Linear H₄³⁺ along a magnetic field of 2.4e8 T

Nuclei of charges 1, 1, 1 and 1 are fixed on the z axis at −0.45, −0.15, 0.15 and 0.45, at distances r₁, r₂, r₃ and r₄ from the electron. In atomic units the nonrelativistic electron has H = ½(p + A)² − 500 − 1/r₁ − 1/r₂ − 1/r₃ − 1/r₄, with A = 500(−y, x, 0), so B = 1000, and the lowest Landau level is at 0. In the 3D continuum, enclose E, the lowest level with L_z = −1.

Bounds, including those on constants and percentages, are rounded outwards (lower ones down, upper ones up), as are the least and greatest depths. Gaps and percentages come from the printed numbers.

A share 0.062 of p²/2 holds the united charge's level n = 2 at −2/0.062, and lowers the Landau level by 1000(1 − √0.938) ≈ 31.5, so E ≥ −63.8.

The Landau level n costs 1000n. Let Vₙ(z) be the attraction's element between levels 0 and n. A unit charge at the origin has V₀ = √500·[(1 − 2ζ²)g + 2ζ]/2, with ζ = √500·|z| and g = √π exp(ζ²) erfc ζ. That peaks at ½√(500π) ≤ 19.9, where (Vₙ/V₀)² = 1/8, 3/64 and 25/1024 for n = 1, 2, 3, and falls as 1/|z| − 0.002/|z|³. On n ≥ 1, a computed matrix norm gives 1/r ≤ 0.73n√B, so the attraction uses at most 4·0.73/√1000 ≤ 0.093 of those levels' cost. Completing the square on them puts E between the lowest levels of the 1D wells V₀ (of all the nuclei) and
  W = V₀ + Y/0.907,  Y = Σ Vₙχₙ over all n ≥ 1.
Freezing z gives χₙ = Vₙ/(1000n), and Schur's test allows the smoothed χₙ = (1000n + ½p_z²)⁻¹Vₙ. The table's Y is summed from unrounded Vₙ.
z | axial attraction | V₀ | V₁ | V₂ | frozen Y | smoothed Y
0 | 17.8 | 16.7 | 0.632 | 0.069 | 4.0e-4 | 4.9e-4
0.15 | ∞ | 28.0 | 7.11 | 4.3 | 0.067 | 0.049
0.3 | 16.9 | 15.9 | 0.621 | 0.069 | 3.9e-4 | 4.8e-4
0.45 | ∞ | 25.8 | 7.06 | 4.3 | 0.066 | 0.049
0.465 | 72.6 | 24.2 | 5.78 | 3.1 | 0.041 | 0.034
0.48 | 39.0 | 21.7 | 4.06 | 1.8 | 0.019 | 0.018
0.51 | 22.0 | 17.3 | 1.90 | 0.58 | 0.0038 | 0.0046
0.57 | 13.1 | 12.1 | 0.532 | 0.079 | 2.9e-4 | 3.7e-4
0.75 | 6.94 | 6.86 | 0.0568 | 0.0018 | 3.2e-6 | 3.4e-6
1.65 | 2.53 | 2.53 | 0.00162 | 3.1e-6 | 2.6e-9 | 2.6e-9

The nodes of u″ = −q²u, q² = 2(depth + ε), count the levels below ε. Take ε = −20.2 with the frozen W's greatest depth in each step, and ε = −16 with V₀'s least. Start from u′(0) = 0, by symmetry, and carry q and u′/u unrounded.
z | greatest | q | final u′/u | least | q | final u′/u
0 to 0.07 | 19 | 1.55i | 0.167 | 16.7 | 1.18 | −0.0982
0.07 to 0.11 | 23 | 2.37 | −0.0569 | 18.9 | 2.41 | −0.332
0.11 to 0.14 | 27.4 | 3.79 | −0.492 | 22.9 | 3.71 | −0.756
0.14 to 0.18 | 28.1 | 3.97 | −1.15 | 24.2 | 4.05 | −1.46
0.18 to 0.21 | 24.3 | 2.86 | −1.45 | 20.2 | 2.90 | −1.79
0.21 to 0.26 | 20.3 | 0.447 | −1.57 | 16.7 | 1.18 | −2.05
0.26 to 0.37 | 17.6 | 2.28i | −1.22 | 15.8 | 0.632i | −2.58
0.37 to 0.43 | 24.1 | 2.79 | −1.83 | 17.5 | 1.73 | −3.27
0.43 to 0.49 | 26 | 3.41 | −2.85 | 20 | 2.83 | −4.69
0.49 to 0.56 | 20.1 | 0.447i | −3.54 | 12.7 | 2.57i | −6.27
Beyond 0.56 the depths 12.8 and 0 add a node if u′/u < −3.85 and −5.66. With 0 and 1 nodes in z > 0, −20.2 ≤ E ≤ −16.

With fine steps, and χ₁ to χ_N smoothed and used in the trial f(z)(|0⟩ + Σχₙ|n⟩):
N | lower | upper | gap/binding | seconds
0 | −18.030 | −18.015 | 0.083% | 0.8
1 | −18.0280 | −18.0239 | 0.023% | 0.7
3 | −18.0278 | −18.0253 | 0.014% | 0.8
10 | −18.0278 | −18.0255 | 0.013% | 0.8
40 | −18.0278 | −18.0255 | 0.013% | 0.8
Relative gaps use the electron's binding energy at the best upper bound, 18.0255, or about 490 eV. The adiabatic approximation, which keeps V₀ alone, has its level between −18.0166 and −18.0157. So the fine steps account for a gap of at most 0.0050%, and that approximation misses between 0.049% and 0.068% of the binding. The binding energy is overstated 3.5 times by the shared kinetic energy.

The adiabatic state has ⟨V₀⟩ ≈ 19.6 and √⟨z²⟩ ≈ 0.284 (uncertified), and rms distance from the axis √(4/1000) ≈ 0.0632.

At spacing R the nuclei repel with (13/3)/R:
R | E from | to | total from | to
0.075 | −30.794 | −30.784 | 26.983 | 26.994
0.15 | −25.010 | −25.005 | 3.878 | 3.884
0.225 | −20.919 | −20.916 | −1.660 | −1.656
0.3 | −18.028 | −18.025 | −3.584 | −3.580
0.45 | −14.296 | −14.293 | −4.667 | −4.663
0.6 | −12.032 | −12.029 | −4.810 | −4.806
1.2 | −8.229 | −8.227 | −4.618 | −4.615
So among equal spacings the total has a local minimum between R = 0.45 and 1.2. A lone H with L_z = −1 has its lowest level between −5.639 and −5.638, below every total here.